Temple's inequality for two electrons on the complete bipartite graph of 3 + 4 sites

The bonds ⟨ij⟩ are 1–4, 1–5, 1–6, 1–7, 2–4, 2–5, 2–6, 2–7, 3–4, 3–5, 3–6, 3–7. An up and a down electron hop with amplitude −t, and have energy U on the same site and V on bonded sites. Enclose the lowest eigenvalue E₀ for
  (a) t = 1; U = 4; V = 0
  (b) t = 1; U = 2; V = 2
  (c) t = 1; U = 6; V = 2

Bounds on energies and overlaps are rounded outwards (lower ones down, upper ones up). Percentages come from the rounded numbers as printed.

(a) Let ψ depend on the particles' sites, in the order named. No off-diagonal element is positive, so by Perron–Frobenius some ground state is nonnegative and has every symmetry. Up to the site permutations (4 5 6 7), (1 2), (1 3) and (4 5), and exchanging the electrons, the amplitudes (with their weights) are ψ₁ on [1,1] (3), ψ₂ on [1,2] (6), ψ₃ on [1,4] (24), ψ₄ on [4,4] (4), ψ₅ on [4,5] (12). The weight w counts the configurations that share an amplitude. H is symmetric for the squared norm Σ wψ², and ⟨H⟩ = Σ wψ(Hψ)/Σ wψ². On the amplitudes, H acts as
  (Hψ)₁ = 4ψ₁ − 8ψ₃
  (Hψ)₂ = −8ψ₃
  (Hψ)₃ = −ψ₁ − 2ψ₂ − ψ₄ − 3ψ₅
  (Hψ)₄ = −6ψ₃ + 4ψ₄
  (Hψ)₅ = −6ψ₃

Delete row and column 3. What is left maps (1, 1, 1, 1) to (4, 0, 4, 0), so none of its levels is below the smallest entry-by-entry ratio of the second vector to the first (Barta). By interlacing, the second level of these equations is at least β = 0. Then ⟨(H − E₀)(H − β)⟩ ≥ 0 gives E₀ ≥ ⟨H⟩ − σ²/(β − ⟨H⟩), for a state of variance σ² with ⟨H⟩ < β (Temple), while E₀ ≤ ⟨H⟩.

ψ = (2, 4, 3, 2, 3) has Hψ = (−16, −24, −21, −10, −18), and
  ⟨ψ|ψ⟩ = 12 + 96 + 216 + 16 + 108 = 448
  ⟨ψ|Hψ⟩ = −96 − 576 − 1512 − 80 − 648 = −2912
  ⟨Hψ|Hψ⟩ = 768 + 3456 + 10584 + 400 + 3888 = 19096
So ⟨H⟩ = −2912/448 = −13/2 = −6.5 and σ² = 19096/448 − (2912/448)² = 0.375. In terms of the three sums, Temple's bound is (β⟨ψ|Hψ⟩ − ⟨Hψ|Hψ⟩)/(β⟨ψ|ψ⟩ − ⟨ψ|Hψ⟩), so E₀ ≥ [−19096]/[2912] = −341/52 ≥ −6.5577.

ψ = (9, 15, 12, 7, 11) has Hψ = (−60, −96, −79, −44, −72), and
  ⟨ψ|ψ⟩ = 243 + 1350 + 3456 + 196 + 1452 = 6697
  ⟨ψ|Hψ⟩ = −1620 − 8640 − 22752 − 1232 − 9504 = −43748
  ⟨Hψ|Hψ⟩ = 10800 + 55296 + 149784 + 7744 + 62208 = 285832
So ⟨H⟩ = −43748/6697 ≤ −6.5324 and σ² = 285832/6697 − (43748/6697)² ≈ 0.0073. Then E₀ ≥ [−285832]/[43748] ≥ −6.5337. This state's squared overlap with the ground state is at least (β − ⟨H⟩)/(β − E₀) (Eckart), and so by the lower bound at least 0.999.

Hence −6.5337 ≤ E₀ ≤ −6.5324, a gap of 0.020% of the trial energy's depth below the best unsymmetrized configuration (at 0). Numerically (uncertified) E₀ ≈ −6.53326, so the upper bound has 66% of the slack.

(b) Now
  (Hψ)₁ = 2ψ₁ − 8ψ₃
  (Hψ)₂ = −8ψ₃
  (Hψ)₃ = −ψ₁ − 2ψ₂ + 2ψ₃ − ψ₄ − 3ψ₅
  (Hψ)₄ = −6ψ₃ + 2ψ₄
  (Hψ)₅ = −6ψ₃

Delete row and column 3. What is left maps (1, 1, 1, 1) to (2, 0, 2, 0), so β = 0.

ψ = (3, 4, 3, 2, 3) has Hψ = (−18, −24, −16, −14, −18), and
  ⟨ψ|ψ⟩ = 27 + 96 + 216 + 16 + 108 = 463
  ⟨ψ|Hψ⟩ = −162 − 576 − 1152 − 112 − 648 = −2650
  ⟨Hψ|Hψ⟩ = 972 + 3456 + 6144 + 784 + 3888 = 15244
So ⟨H⟩ = −2650/463 ≤ −5.7235 and σ² = 15244/463 − (2650/463)² ≈ 0.1655. Then E₀ ≥ [−15244]/[2650] = −7622/1325 ≥ −5.7525.

ψ = (5, 7, 5, 4, 5) has Hψ = (−30, −40, −28, −22, −30), and
  ⟨ψ|ψ⟩ = 75 + 294 + 600 + 64 + 300 = 1333
  ⟨ψ|Hψ⟩ = −450 − 1680 − 3360 − 352 − 1800 = −7642
  ⟨Hψ|Hψ⟩ = 2700 + 9600 + 18816 + 1936 + 10800 = 43852
So ⟨H⟩ = −7642/1333 ≤ −5.7329 and σ² = 43852/1333 − (7642/1333)² ≈ 0.0307. Then E₀ ≥ [−43852]/[7642] ≥ −5.7383. This state's squared overlap with the ground state is at least 0.999.

Hence −5.7383 ≤ E₀ ≤ −5.7329, a gap of 0.094% of the trial energy's depth below the best unsymmetrized configuration (at 0). Numerically E₀ ≈ −5.73653, so the upper bound has 67% of the slack.

(c) Now
  (Hψ)₁ = 6ψ₁ − 8ψ₃
  (Hψ)₂ = −8ψ₃
  (Hψ)₃ = −ψ₁ − 2ψ₂ + 2ψ₃ − ψ₄ − 3ψ₅
  (Hψ)₄ = −6ψ₃ + 6ψ₄
  (Hψ)₅ = −6ψ₃

Delete row and column 3. What is left maps (1, 1, 1, 1) to (6, 0, 6, 0), so β = 0.

ψ = (1, 3, 2, 1, 2) has Hψ = (−10, −16, −10, −6, −12), and
  ⟨ψ|ψ⟩ = 3 + 54 + 96 + 4 + 48 = 205
  ⟨ψ|Hψ⟩ = −30 − 288 − 480 − 24 − 288 = −1110
  ⟨Hψ|Hψ⟩ = 300 + 1536 + 2400 + 144 + 1728 = 6108
So ⟨H⟩ = −1110/205 = −222/41 ≤ −5.4146 and σ² = 6108/205 − (1110/205)² ≈ 0.4769. Then E₀ ≥ [−6108]/[1110] = −1018/185 ≥ −5.5028.

ψ = (8, 16, 11, 6, 12) has Hψ = (−40, −88, −60, −30, −66), and
  ⟨ψ|ψ⟩ = 192 + 1536 + 2904 + 144 + 1728 = 6504
  ⟨ψ|Hψ⟩ = −960 − 8448 − 15840 − 720 − 9504 = −35472
  ⟨Hψ|Hψ⟩ = 4800 + 46464 + 86400 + 3600 + 52272 = 193536
So ⟨H⟩ = −35472/6504 = −1478/271 ≤ −5.4538 and σ² = 193536/6504 − (35472/6504)² ≈ 0.0117. Then E₀ ≥ [−193536]/[35472] = −4032/739 ≥ −5.4561. This state's squared overlap with the ground state is at least 0.999.

Hence −5.4561 ≤ E₀ ≤ −5.4538, a gap of 0.042% of the trial energy's depth below the best unsymmetrized configuration (at 0). Numerically E₀ ≈ −5.45499, so the upper bound has 52% of the slack.